How strongly is ³¹P–⁴⁰Ar bound?

Let ρ = r/(4.2 Å) > 0 be the scaled separation in ³¹P–⁴⁰Ar, and u = 1/ρ. At rotational quantum number J, in cm⁻¹,

H = −B d²/dρ² + BJ(J + 1)u² + V, B = 0.05476, V = −51.9u⁶ − 244.8u⁸ + 215.5u¹⁰.

B belongs to the reduced mass 17.45 daltons. V was fitted to counterpoise-corrected CCSD(T) energies in a diffuse triple-zeta basis from 3.6 to 8.6 Å (rms error 2% of the depth), so its coefficients are not the true long-range constants. The rounded numbers define H, whose continuum starts at 0.

Bound the lowest energy E at J = 0, and find the highest J at which H has a negative eigenvalue. All claims are about this model, not about experiment.

Bounds, including the tabulated min U and any figure marked "at least" or "at most", are rounded outwards (lower ones down, upper ones up). The percentages below come from the printed numbers.

V is lowest at u = 1.0231 (r = 4.105 Å), so E ≥ −82.61. The harmonic quantum there is 26.51. For any W(u), H = B(−d/dρ + W)(d/dρ + W) + U at J = 0, with U = V − 0.05476(W² + u² dW/du), so E ≥ min U. The wall 215.5u¹⁰ keeps U bounded below only if W has degree at most 5, with a top coefficient of at most 62.8 in size. With a constant and one power, the bounds and their slack (the distance to the best upper bound below, −69.93935) are:

W | min U | slack/zero-point energy (12.7)
38 − 38u | −81 | 87%
37 − 36u² | −78.5 | 67%
37 − 36u³ | −76.3 | 50%
36.7 − 36u⁴ | −74.2 | 34%
36.2 − 35u⁵ | −72.2 | 18%

The best of these has U ≈ −71.760 + 138.762u⁵ − 42.317u⁶ − 244.800u⁸ + 148.419u¹⁰, with minima −71.76 at u = 0 and −72.12 at u = 1.02. Each row below adds the power for which the search found the highest bound (the time is for its last solution alone):

added | W | min U | slack | time
u³ | 31.1168 + 30.2802u³ − 59.7937u⁵ | −69.9474 | 0.063% | 400 ms
u² | 34.0101 − 14.095u² + 44.2075u³ − 62.5192u⁵ | −69.9438 | 0.035% | 300 ms
u⁴ | 35.7386 − 24.4235u² + 58.205u³ − 5.6301u⁴ − 62.2864u⁵ | −69.9421 | 0.022% | 200 ms
u | −34.32025 + 368.08177u − 784.53999u² + 831.13083u³ − 393.14187u⁴ + 14.39335u⁵ | −69.93948 | 0.0010% | 200 ms

From above, ρ^225 exp(−225.5ρ) has ⟨uⁿ⟩ = 451ⁿ(450 − n)!/450!. Its kinetic energy is 6.202 and ⟨V⟩ = −54.386 − 265.276 + 243.683, so E ≤ −69.77. With the same exponential, Ritz's method gives −69.9354 with ρ^224 to ρ^227, −69.93934 with ρ^222 to ρ^231 and −69.93935 with ρ^215 to ρ^244. The dissociation energy of ³¹P–⁴⁰Ar thus lies in [69.93935, 69.93948] cm⁻¹, at least 84.6% of the well's depth. The harmonic level, min V plus half the quantum or −69.355, is too high by at least 0.58.

Rotation unbinds the pair once 0.05476J(J + 1) + U/u² ≥ 0 everywhere. With W = 0, V/u² ≥ −81.488, which rules out J ≥ 39. With W = 35.73526u − 13.1257u² + 30.822u³ + 3.8966u⁴ − 62.3784u⁵,

U/u² ≈ −71.8859 + 52.8079u − 135.1266u² + 28.2037u³ + 162.8909u⁴ − 102.8241u⁵ − 35.0653u⁶ + 26.6203u⁷ + 2.4253u⁸ ≥ −71.9547,

and 0.05476·36·37 = 72.94032 rules out J ≥ 36. At J = 35, 60 powers of ρ give an energy of at most −2.75. So the last bound rotational level of ³¹P–⁴⁰Ar has J = 35.

Gaps and ratios use the printed bounds unless stated. Intermediate decimals and uncertified values are each rounded from full precision, but the harmonic level uses the printed min V and quantum. The final lower bound is that of the W with 6 adjustable terms.